Is there a gap in a qutrit chain with the moves 02 ↔ 11 and 12 ↔ 21?

Each site of an infinite chain has the states |0⟩, |1⟩, |2⟩, and H = Σhᵢ, where hᵢ acts on 2 consecutive sites as P₁ + P₂ + P₃, with orthogonal projectors on
P₁: 3|02⟩ − 2|11⟩
P₂: |12⟩ − |21⟩
P₃: |22⟩
Bound Δ, the infimum of the positive spectrum over all finite defects and domain walls between zero-energy states.

All bounds are rounded outwards (lower ones down, upper ones up). The percentage width comes from the printed bounds.

The moves conserve the count N(1) + 2N(2). Up to period 3, the repeating patterns on which no term acts are 0, 01 and 001.

Upper bounds. H maps a finite defect in such patterns only to other shapes and positions of it, and any positive level among these is at least Δ. A search of hundreds of defects for low levels gave these examples:
- …000 2 000… and …000 11 000… form a closed class, which stays in place. On it 13H = [[9,−6], [−6,4]]. Here there is 1 zero mode, and the next level is 1.
- …000 12 000…, …000 21 000…, …000 111 000… and …000 102 000… form a closed class, which stays in place. On it 26H = [[13,−13,0,0], [−13,31,−12,0], [0,−12,16,−12], [0,0,−12,18]]. Here there is 1 zero mode, and the next level is (26 − √298)/26 ≤ 0.3361.
- …000 22 000… belongs to a closed class of 9 shapes, which stays in place. Here the lowest level is at most 0.0126334.

On 3 sites, h₁+h₂ splits the strings on which it acts into connected classes:
002 011 (and 2 more with this spectrum): [[9,−6], [−6,4]]/13, eigenvalues 0, 1
012 021 102 111: [[13,−13,0,0], [−13,31,0,−12], [0,0,18,−12], [0,−12,−12,16]]/26, characteristic polynomial x(x − 1)(338x² − 676x + 189), eigenvalues 0, (26 − √298)/26, 1, (26 + √298)/26
022 112 121 202 211: [[44,−12,0,0,0], [−12,21,−13,0,0], [0,−13,26,0,−13], [0,0,0,18,−12], [0,0,−13,−12,21]]/26, characteristic polynomial (x − 1)(676x⁴ − 2704x³ + 3211x² − 1014x + 36), eigenvalues 0.0405, 0.426, 1, 1.57, …
122 212 221: [[3,−1,0], [−1,2,−1], [0,−1,3]]/2, eigenvalues 1/2, 3/2, 2
220: 1
222: 2

Lower bounds. Let εₘ be the least nonzero level of m consecutive terms with open ends. Terms more than 1 apart commute, so their products are ≥ 0, and ‖h‖ ≤ 1. Squaring the block and adding its translates, as Knabe did, then gives Δ ≥ (mεₘ − 1)/(m − 1), which no length below makes positive. More flexibly, a semidefinite program makes Σᵢⱼhᵢhⱼ/(m − |i − j|) − γΣhᵢ/m + Y⊗1 − 1⊗Y ≥ 0 on the block, where Y acts on the excited states of m − 1 terms, within each class of strings that they connect. Over all translates Y cancels and only distant products are missing, so H² ≥ γH and Δ ≥ γ.
m | largest matrix | εₘ ≥ | in the class of | unknowns in Y | γ | seconds
2 | 5 | 0.0405 | 022 | 3 | fails (≈ −0.55) | 0.02
3 | 12 | 0.0126 | 0022 | 32 | fails (≈ −0.11) | 0.03
4 | 30 | 0.0126 | 00022 | 223 | 0.01218 | 0.2
5 | 76 | 0.0126 | 000022 | 1479 | 0.0126333 | 1
6 | 196 | 0.0126 | 0000022 | – | not run | 0.2

What mattered at m = 5. Each version of that inequality is limited by a worst block state (uncertified), whose products at distance 0, 1, … add up to about the best γ, in units of its energy. With Y = 0 it has 2, 17, 26, 33, 22% of its energy on successive terms (averaged over degenerate states), whereas Y forces equal shares.
version | % of its energy in the leading parts of h | products by distance | γ
Y = 0 | P₁: 42, P₂: 33, P₃: 25 | 1.000, −1.243, 0.012, ≈0, ≈0 | none
no products beyond distance 1 | P₂: 53, P₁: 32, P₃: 15 | 1.000, −1.108 | none
full | P₁: 42, P₂: 34, P₃: 24 | 1.0000, −0.9978, 0.0104, ≈0, ≈0 | 0.0126333

So 0.0126333 ≤ Δ ≤ 0.0126334, a width of under 0.001% of the upper bound.